Cutting the anion of maleimide into fragments: lower bounds in the Hubbard model

The neutral parent is C₄H₃NO₂, with the SMILES O=C1C=CC(=O)N1. Its seven heavy atoms, numbered in that order, have one π orbital each, and the seven bonds are 1–2–3–4–5–6, 2–7 and 5–7. The Hamiltonian is H = −t Σ hᵢⱼ + Σ εᵢnᵢ + U Σ nᵢ↑nᵢ↓, where hᵢⱼ = Σσ (c†ᵢσ cⱼσ + h.c.) hops along a bond. Here t = 1 and U = 2, so energies are in units of t. The site energy εᵢ is −1 on oxygens 1 and 6, −2.5 on nitrogen 7, and 0 elsewhere.

We bound E₀, the lowest energy of this finite lattice model with nine π electrons, using interacting pieces of at most five atoms.

Bounds are rounded outwards (lower ones down, upper ones up). Gaps and percentages come from the printed numbers.

From above, the best determinant found gives −9.091 and a Lanczos vector of spin 1/2 over 735 determinants gives E₀ ≤ −9.353, with a hopping energy of −7.36. For a lower bound, put xᵢ = nᵢ − 1 and qᵢ = xᵢ²/2. Since Σxᵢ = 2, the on-site terms equal 2Σqᵢ − x₁ − x₆ − 2.5x₇ − 2.5, and any multiple μ(Σxᵢ − 2) can be subtracted. If H is cut into pieces, E₀ is at least the sum of their lowest eigenvalues, each taken over all electron numbers N and spins S (Anderson's bound).

Start with the pentagons with linking pieces. A linking piece is a bond that those rings miss, with its neighbours if that makes at most six. Each term is shared equally among those of the three pieces that contain it. Here μ = 0.6, which leaves a constant of −1.3. Like pieces share a row.

piece | how many | N, S | energy ≥
−h₁₂ − 0.5(h₂₃ + h₂₇) + 2q₁ + q₂ + q₃ + (2/3)q₇ − 1.6x₁ − 0.3(x₂ + x₃) − (31/30)x₇ | 2 | 6, 0 | −2.856
−0.5(h₂₃ + h₂₇ + h₄₅ + h₅₇) − h₃₄ + q₂ + q₃ + q₄ + q₅ + (2/3)q₇ − 0.3(x₂ + x₃ + x₄ + x₅) − (31/30)x₇ | 1 | 6, 0 | −3.439

So E₀ ≥ −1.3 − 2×2.856 − 3.439 = −10.451. The pieces' ground states disagree: ⟨h₂₇⟩ is 0.66 in {1, 2, 3, 7} but 1.09 in {2, 3, 4, 5, 7} (the symmetry-averaged trial state has 0.74), and ⟨q₇⟩ is 0.311 in {2, 3, 4, 5, 7} but 0.447 in {4, 5, 6, 7} (the trial state has 0.393). Moving a little of a term to the piece where it contributes the higher energy raises the sum.

The next table tunes the shares, then adds a free-electron piece that spans the whole graph (its minimum is −Σ|one-electron levels|), and then lets overlapping pieces trade terms Sᵢ·Sⱼ, xᵢxⱼ and longer hops that cancel in the sum. Each entry has its own tuned μ. A piece that lies inside a larger one is dropped.

pieces | how many | atoms in each | equal | tuned | free piece | trades | gap/hopping energy | seconds
bonds | 7 | 2 | −12.388 | −12.339 | −10.446 | −10.446 | 15% | 1
stars (an atom and its neighbours) | 5 | 3–4 | −10.569 | −10.088 | −9.895 | −9.697 | 4.7% | 1.8
connected triples | 9 | 3 | −11.325 | −10.525 | −10.042 | −9.827 | 6.4% | 2.4
pentagons with linking pieces | 3 | 4–5 | −10.287 | −10.015 | −9.851 | −9.590 | 3.2% | 2.0
connected sets of four | 11 | 4 | −10.693 | −9.937 | −9.796 | −9.591 | 3.2% | 4.7
bonds with all their neighbours | 5 | 4–5 | −10.318 | −9.672 | −9.654 | −9.418 | 0.88% | 3.7

For the bonds with all their neighbours, the three steps remove 67%, 2% and 24% of the equal shares' gap.

Here is a whole certificate on the bonds with all their neighbours, with the shares from the column “trades” rounded. Here μ = 0.36, which leaves a constant of −1.78. Copies are images under the symmetry (1↔6, 2↔5, 3↔4). A piece's slack is its mean in the symmetry-averaged trial state less its bound.

piece | copies | N, S | energy ≥ | slack
−0.94h₁₂ − 0.05h₁₃ − 0.07h₁₄ − 0.27h₁₇ − 0.7h₂₃ + 0.23h₂₄ − 0.55h₂₇ − 0.31h₃₄ + 0.04h₃₇ + 0.01h₄₇ + 1.91(q₁ + q₂) + 1.24q₃ + 0.22q₄ + 0.33q₇ − 1.26x₁ − 0.32x₂ + 0.03x₃ + 0.08x₄ − 0.39x₇ − 0.01(x₁x₂ + x₃x₄) + 0.01(x₁x₃ + x₂x₇) − 0.02x₁x₇ + 0.07x₂x₃ + 0.02x₂x₄ + 0.04x₃x₇ − 0.05x₄x₇ − 0.01S₁·S₂ − 0.14S₁·S₇ + 0.04S₂·S₃ − 0.12S₂·S₇ − 0.09S₃·S₄ − 0.11S₃·S₇ + 0.09S₄·S₇ | 2 | 6, 1 | −2.226 | 0.016
−0.02(h₁₂ + h₁₃ + h₂₃ + h₂₅) + 0.04h₁₅ + 0.09h₁₇ − 0.08h₂₇ + 0.01h₃₅ + 0.03h₃₇ − 0.18h₅₇ + 0.09q₁ + 0.07q₂ + 0.01(q₃ + q₅) + 0.67q₇ − 0.1x₁ − 0.06x₂ − 0.01x₃ − 0.03x₅ − 0.85x₇ + 0.01(x₁x₂ + x₃x₇) − 0.01(x₁x₃ + x₂x₃) + 0.02x₁x₇ + 0.03x₂x₇ − 0.04x₅x₇ + 0.01(S₁·S₂ + S₂·S₅) + 0.14S₁·S₇ + 0.04S₂·S₇ + 0.02S₃·S₇ + 0.08S₅·S₇ | 2 | 7, 1/2 | −0.679 | 0.008
−0.2(h₂₃ + h₄₅) − 0.16(h₂₄ + h₃₅) − 0.06h₂₅ − 0.37h₃₄ + 0.01(q₂ + q₅) + 0.53(q₃ + q₄) − 0.05(x₂ + x₅) − 0.45(x₃ + x₄) − 0.06(x₂x₃ + x₄x₅) − 0.02(x₂x₄ + x₃x₅) + 0.02x₃x₄ − 0.04(S₂·S₃ + S₄·S₅) − 0.02S₂·S₅ + 0.18S₃·S₄ | 1 | 6, 0 | −0.776 | 0.014
−0.04(h₁₂ + h₁₅ + h₂₆ + h₅₆) + 0.07(h₁₃ + h₁₄ + h₃₆ + h₄₆) + 0.18(h₁₇ + h₆₇) − 0.08(h₂₃ + h₂₄ + h₃₅ + h₃₇ + h₄₅ + h₄₇) + 0.1h₂₅ − 0.19(h₂₇ + h₅₇) − 0.01h₃₄ + 0.1(x₂ + x₅) − 0.01(x₃ + x₄) − 0.38x₇ | 1 | free | −1.083 | 0.034

So E₀ ≥ −1.78 − 2×2.226 − 2×0.679 − 0.776 − 1.083 = −9.449. The slacks of all copies add up to 0.096, which is this certificate's gap, and 35% of that lies in the free piece. The best entry in the table of all the cuts gives −9.418 ≤ E₀ ≤ −9.353.